Order of two Bloch levels at Γ in an orthorhombic lattice with space group Pbca

A particle in the infinite continuum has H = −∇² + V, with

V = −1.5 C₁ + 0.8 C₂ + 0.6 C₃
C₁ = cos x cos y cos z
C₂ = sin 2y sin z
C₃ = sin 2x sin y

The coordinates are the phases bᵢ·r of the cell's reciprocal basis, so ∇² = ∂x² + 0.75∂y² + 1.25∂z², with energies in units of ħ²b₁²/2m. Reciprocal vectors G = (h, j, l) have integer entries, and |G|² = h² + 0.75j² + 1.25l².

At Bloch vector k = (0, 0, 0), sector A is even under (x, y, z) → (x + π, −y + π, −z) and (x + π, y, −z + π), and odd under (−x, y + π, −z + π). Sector B is even under (x + π, y, −z + π), and odd under (−x + π, y + π, z) and (x, −y + π, z + π). Bound their lowest levels, E_A and E_B, and Δ = E_B − E_A.

Bounds are rounded outwards (lower ones down, upper ones up). Percentages and bounds on Δ come from the printed numbers.

Term by term V ≥ −(1.5×1 + 0.8×1 + 0.6×1) = −2.9, and subdividing the cell proves V ≥ v = −1.61.

Sector A has symmetrized waves of kinetic energy 0.75, 2, 3, …, of which twelve are needed.

function | kinetic energy t | mean square
f₁ = sin y | 0.75 | 1/2
f₂ = cos y sin z | 2 | 1/4
f₃ = sin 2x | 4 | 1/2
f₄ = cos x sin 2y cos z | 5.25 | 1/8
f₅ = sin y cos 2z | 5.75 | 1/4
f₆ = cos x sin 2z | 6 | 1/4
f₇ = sin 3y | 6.75 | 1/2
f₈ = sin 2x cos 2y | 7 | 1/4
f₉ = cos 3y sin z | 8 | 1/4
f₁₀ = sin 2x sin 2y sin z | 8.25 | 1/8
f₁₁ = cos x cos 2y sin 2z | 9 | 1/8
f₁₂ = sin 3y cos 2z | 11.75 | 1/4

C₁f₁ = (1/2) f₄
C₂f₁ = (1/2) f₂ − (1/2) f₉
C₃f₁ = (1/2) f₃ − (1/2) f₈
Vf₁ = 0.4 f₂ + 0.3 f₃ − 0.75 f₄ − 0.3 f₈ − 0.4 f₉
C₁f₂ = (1/4) f₆ + (1/4) f₁₁
C₂f₂ = (1/4) f₁ − (1/4) f₅ + (1/4) f₇ − (1/4) f₁₂
C₃f₂ = (1/2) f₁₀
Vf₂ = 0.2 f₁ − 0.2 f₅ − 0.375 f₆ + 0.2 f₇ + 0.3 f₁₀ − 0.375 f₁₁ − 0.2 f₁₂

So f₁ has energy θ = 0.75, and squared couplings (after normalization) w₂ = 0.4²/2 = 0.08, w₃ = 0.3² = 0.09, w₄ = 0.75²/4 = 0.140625, w₈ = 0.3²/2 = 0.045 and w₉ = 0.4²/2 = 0.08. Orthogonal to f₁ and f₂, H ≥ t + v ≥ 3 − 1.61 = 1.39. So E = 0.571 is a lower bound if the Schur complement of H − E on f₁ and f₂ is nonnegative. Each other function lowers that by at most the product of its couplings over t + v − E, which leaves 1/2 × [[a, b], [b, c]], with
a = 0.179 − 0.09/1.819 − 0.140625/3.069 − 0.045/4.819 − 0.08/5.819 ≥ 0.0606
c = 0.7145 − 0.02/3.569 − 0.0703125/3.819 − 0.04/4.569 − 0.0225/6.069 − (9/256)/6.819 − 0.02/9.569 ≥ 0.6707
b = 0.2
As a > 0 and ac ≥ b², E_A ≥ 0.571. From above, f₁ + u f₂ has energy (0.75 + 0.4 u + u²)/(1 + 0.5 u²), and u = −0.31 gives E_A ≤ 0.689.

Sector B starts at t = 0.75, 2, 2.25, …, of which twelve are needed.

function | t | mean square
g₁ = cos y | 0.75 | 1/2
g₂ = sin y sin z | 2 | 1/4
g₃ = cos x cos z | 2.25 | 1/4
g₄ = sin x sin y cos z | 3 | 1/8
g₅ = cos 2x cos y | 4.75 | 1/4
g₆ = cos x cos 2y cos z | 5.25 | 1/8
g₇ = cos y cos 2z | 5.75 | 1/4
g₈ = sin 2x sin 2y | 7 | 1/4
g₉ = sin 3y sin z | 8 | 1/4
g₁₀ = cos x sin 2y sin 2z | 9 | 1/8
g₁₁ = cos 2x cos y cos 2z | 9.75 | 1/8
g₁₂ = sin 3x sin y cos z | 11 | 1/8

C₁g₁ = (1/2) g₃ + (1/2) g₆
C₂g₁ = (1/2) g₂ + (1/2) g₉
C₃g₁ = (1/2) g₈
Vg₁ = 0.4 g₂ − 0.75 g₃ − 0.75 g₆ + 0.3 g₈ + 0.4 g₉
C₁g₃ = (1/4) g₁ + (1/4) g₅ + (1/4) g₇ + (1/4) g₁₁
C₂g₃ = (1/2) g₁₀
C₃g₃ = (1/2) g₄ + (1/2) g₁₂
Vg₃ = −0.375 g₁ + 0.3 g₄ − 0.375 g₅ − 0.375 g₇ + 0.4 g₁₀ − 0.375 g₁₁ + 0.3 g₁₂

Here θ = 0.75, and w₂ = 0.4²/2 = 0.08, w₃ = 0.75²/2 = 0.28125, w₆ = 0.75²/4 = 0.140625, w₈ = 0.3²/2 = 0.045 and w₉ = 0.4²/2 = 0.08. Keeping g₁ and g₃, with E = 0.173 below 2 − 1.61:
a = 0.577 − 0.08/0.217 − 0.140625/3.467 − 0.045/5.217 − 0.08/6.217 ≥ 0.1462
c = 1.0385 − 0.0225/1.217 − 0.0703125/2.967 − 0.0703125/3.967 − 0.04/7.217 − (9/256)/7.967 − 0.0225/9.217 ≥ 0.9661
b = −0.375
As a > 0 and ac ≥ b², E_B ≥ 0.173. From above, g₁ + u g₃ has energy (0.75 − 0.75 u + 1.125 u²)/(1 + 0.5 u²), and u = 0.45 gives E_B ≤ 0.582.

So far −0.516 ≤ Δ ≤ 0.011, which leaves the order open. Now let P project on a sector's n functions of least kinetic energy, listed above or not. Ritz's upper bound ignores the rest. Schur's lower bound keeps the couplings to them, but lowers V to −1.61 among them. Aronszajn's lowers W = V + 1.61 ≥ 0 to WP(PWP)⁻¹PW, and also bounds the second level, which Temple's inequality needs.

sector | n | Ritz (upper) | Schur | Aronszajn | Temple | (upper − best lower)/splitting | time
A | 1 | 0.75 | 0.20 | 0.25 | −6.37 | 374% | 5 ms
A | 3 | 0.69 | 0.57 | 0.58 | 0.40 | 82% | 5 ms
A | 7 | 0.634 | 0.605 | 0.606 | 0.521 | 21% | 5 ms
A | 17 | 0.61233 | 0.61185 | 0.61186 | 0.60851 | 0.35% | 6 ms
A | 38 | 0.611984 | 0.611906 | 0.611907 | 0.611086 | 0.058% | 9 ms
A | 84 | 0.61191383 | 0.61191372 | 0.61191372 | 0.61191152 | 8.2×10⁻⁵% | 19 ms
B | 1 | 0.75 | 0.02 | 0.14 | no bound | 456% | 5 ms
B | 3 | 0.532 | 0.457 | 0.462 | 0.190 | 52% | 5 ms
B | 7 | 0.501 | 0.472 | 0.473 | 0.389 | 21% | 5 ms
B | 16 | 0.4801 | 0.4779 | 0.4780 | 0.4678 | 1.6% | 6 ms
B | 36 | 0.47838 | 0.47826 | 0.47826 | 0.47723 | 0.090% | 9 ms
B | 81 | 0.47827513 | 0.47827496 | 0.47827496 | 0.47827196 | 0.00013% | 20 ms

Hence −0.13363887 ≤ Δ ≤ −0.13363859, and B is lower. Among all the levels at this k (uncertified), E_A is band 3 and E_B is band 2.

First-order perturbation theory gives Δ = 0, missing the splitting. Second order gives 0.75 − 0.08/1.25 − 0.09/3.25 − 0.140625/4.5 − 0.045/6.25 − 0.08/7.25 ≈ 0.6088 for A, which is provably too low, by about 2.3% of |Δ|. For B it gives 0.75 − 0.08/1.25 − 0.28125/1.5 − 0.140625/4.5 − 0.045/6.25 − 0.08/7.25 ≈ 0.4490, which is provably too low, by about 22% of |Δ|.

Against E_B ≈ 0.47827, at n = 7 the Ritz value, 0.50013, is 0.02186 too high and the Schur bound, 0.47219, is 0.00608 too low. The omitted part of the state has mean kinetic energy 7.7 and mean potential −0.1 (uncertified), where the bound assumes −1.61. Giving every omitted function the least of their kinetic energies, 5.75, makes the Schur bound 0.45713, which multiplies its error by 3.5. Using the floor −2.9 instead makes the Schur bound 0.46332, which multiplies its error by 2.5.